Sturmian bounds for LiHe₄H¹¹⁺ as a piece of the face-centred cubic lattice

Nuclei 1–6, of charges 2, 2, 3, 1, 2, 2, are fixed at (0,0,1), (0,1,0), (0,2,1), (1,1,1), (1,2,2) and (2,2,1), in units of 1.5/√2. An electron in ℝ³, at distances r₁, …, r₆ from them, has H = −½Δ − 2/r₁ − 2/r₂ − 3/r₃ − 1/r₄ − 2/r₅ − 2/r₆ in atomic units. We enclose its ground energy E.

Bounds are rounded outwards (lower ones down, upper ones up), and the ratios Mv/v up for E's lower bound and down for its upper one. Gaps and percentages of −E come from the printed bounds.

The point group C₂ makes the sites within {1,6} and {2,5} equivalent. The table gives the distances Rᵢⱼ, the potential of the other charges Zⱼ, and ⟨H⟩ (rounded up) in each nucleus's own 1s orbital. Distances, overlaps and matrices are shown rounded, but used unrounded.
site | to 1 | to 2 | to 3 | to 4 | to 5 | to 6 | Σ Zⱼ/Rᵢⱼ | 1s energy
1 | 0 | 1.5 | 2.12 | 1.5 | 2.60 | 3 | 4.85 | −6.82
2 | 1.5 | 0 | 1.5 | 1.5 | 2.60 | 2.60 | 5.54 | −7.49
3 | 2.12 | 1.5 | 0 | 1.5 | 1.5 | 2.12 | 5.22 | −9.71
4 | 1.5 | 1.5 | 1.5 | 0 | 1.5 | 1.5 | 7.33 | −6.92
Site 3 gives E ≤ −9.71, and merging all 12 units of charge gives E ≥ −72.

In the inner product of −½Δ + k²/2, k/rᵢ = Σₙ Pᵢₙ/n, where Pᵢₙ projects on the n² Sturmians of shell n about site i (hydrogen orbitals, all with exponent k). So H ≥ −k²/2 exactly when K = Σ ZᵢPᵢₙ/n is at most k (Birman–Schwinger). Past shell N, replacing 1/n by 1/(N+1) raises K and gives a lower bound on E, while replacing it by 0 gives an upper bound. As Σₙ Pᵢₙ = 1, either leaves a finite matrix.

For N = 1, K ≤ 6 + ½Σ ZᵢPᵢ₁, and that sum's nonzero eigenvalues are those of Mᵢⱼ = S(Rᵢⱼ)Zⱼ, with the overlap S(R) = (1+kR)e^(−kR). For a positive v, the top one lies between the least and greatest (Mv)ᵢ/vᵢ (Collatz–Wielandt). At k = 7.6, S(1.5) = 0.00014 and the rest are under 0.0005. With v = 1 the greatest ratio is 3.001. So K ≤ 6 + 3.001/2 ≤ 7.6, and E ≥ −28.88.
For the upper bound, K ≥ Σ ZᵢPᵢ₁. At k = 3, S(1.5) = 0.061, S(2.12) = 0.013, S(2.60) = 0.0036 and S(3) = 0.0012. Here are M, with its columns summed over equivalent sites, and a v:
M | 1,6 | 2,5 | 3 | 4 | v | Mv/v
1 | 2.002 | 0.129 | 0.038 | 0.061 | 0 | –
2 | 0.129 | 2.007 | 0.183 | 0.061 | 1 | 3.107
3 | 0.051 | 0.244 | 3 | 0.061 | 6 | 3.040
4 | 0.244 | 0.244 | 0.183 | 1 | 0 | –
So K reaches 3.040 ≥ 3, and E ≤ −4.5.

More shells, with k tuned, give these bounds in interval arithmetic. Only functions invariant under C₂ are needed, as the ground state is positive.
N | functions | tail 12/(N+1) | lower | upper | gap/(−E) | time
1 | 4 | 6 | −28.2 | −4.6 | 242% | 20 ms
2 | 16 | 4 | −18.1 | −5.3 | 131% | 20 ms
3 | 44 | 3 | −13.9 | −6.7 | 74% | 20 ms
4 | 92 | 12/5 | −11.8 | −7.9 | 40% | 30 ms
6 | 276 | 12/7 | −10.4 | −9.2 | 12% | 80 ms
8 | 616 | 4/3 | −10.07 | −9.57 | 5.1% | 0.3 s
12 | 1956 | 12/13 | −9.93 | −9.76 | 1.7% | 5.2 s
From N = 8 to 12 the gap falls like N^−2.7. The upper bound passes site 3's −9.71 by N = 12. An uncertified Ritz calculation in 339 Gaussians gives −9.86.

A cut only misprices the weight beyond it. Here, uncertified, are the N = 12 trial state's weights ⟨Pᵢₙ⟩ in percent, the Gaussians' ⟨1/rᵢ⟩ = −∂E/∂Zᵢ, and the same derivative of the N = 2 lower bound.
site | n=1 | 2 | 3 | 4 | 5 | 6 | 7 | 8 | n>8 | ⟨1/rᵢ⟩ | at N=2
1 | 0.1 | 0.5 | 2.5 | 9.3 | 20.4 | 24.9 | 15.4 | 6.6 | 20.3 | 0.496 | 2.00
2 | 1.2 | 4.1 | 13.8 | 27.9 | 26.1 | 10.3 | 4.7 | 2.9 | 9.0 | 0.711 | 2.00
3 | 75.9 | 18.5 | 3.9 | 1.2 | 0.4 | <0.1 | <0.1 | <0.1 | 0.1 | 2.79 | 6.00
4 | 1.1 | 5.8 | 17.6 | 28.9 | 21.5 | 8.2 | 5.2 | 2.9 | 8.8 | 0.740 | 2.00
So ⟨−½Δ⟩ ≈ −9.856 + 4×0.496 + 4×0.711 + 3×2.79 + 0.740 ≈ 4.1. Cutting only some sites from 8 shells to 2 drops the lower bound from −10.07 to −13.10 for {1,6} (31% of −E), −12.48 for {2,5} (25%), −10.53 for {4} (4.7%) and −10.09 for {3} (0.20%).

Changing the charge of {4}, at N = 8:
charge | E
0.25 | [−9.53, −9.02]
0.5 | [−9.71, −9.20]
0.75 | [−9.89, −9.39]
1 | [−10.07, −9.57]
1.25 | [−10.26, −9.76]
1.5 | [−10.45, −9.96]
E is concave in it, with slope −⟨1/r₄⟩. So the chords from 1 to 0.25 and 1.5 prove 0.053 ≤ ⟨1/r₄⟩ ≤ 1.76.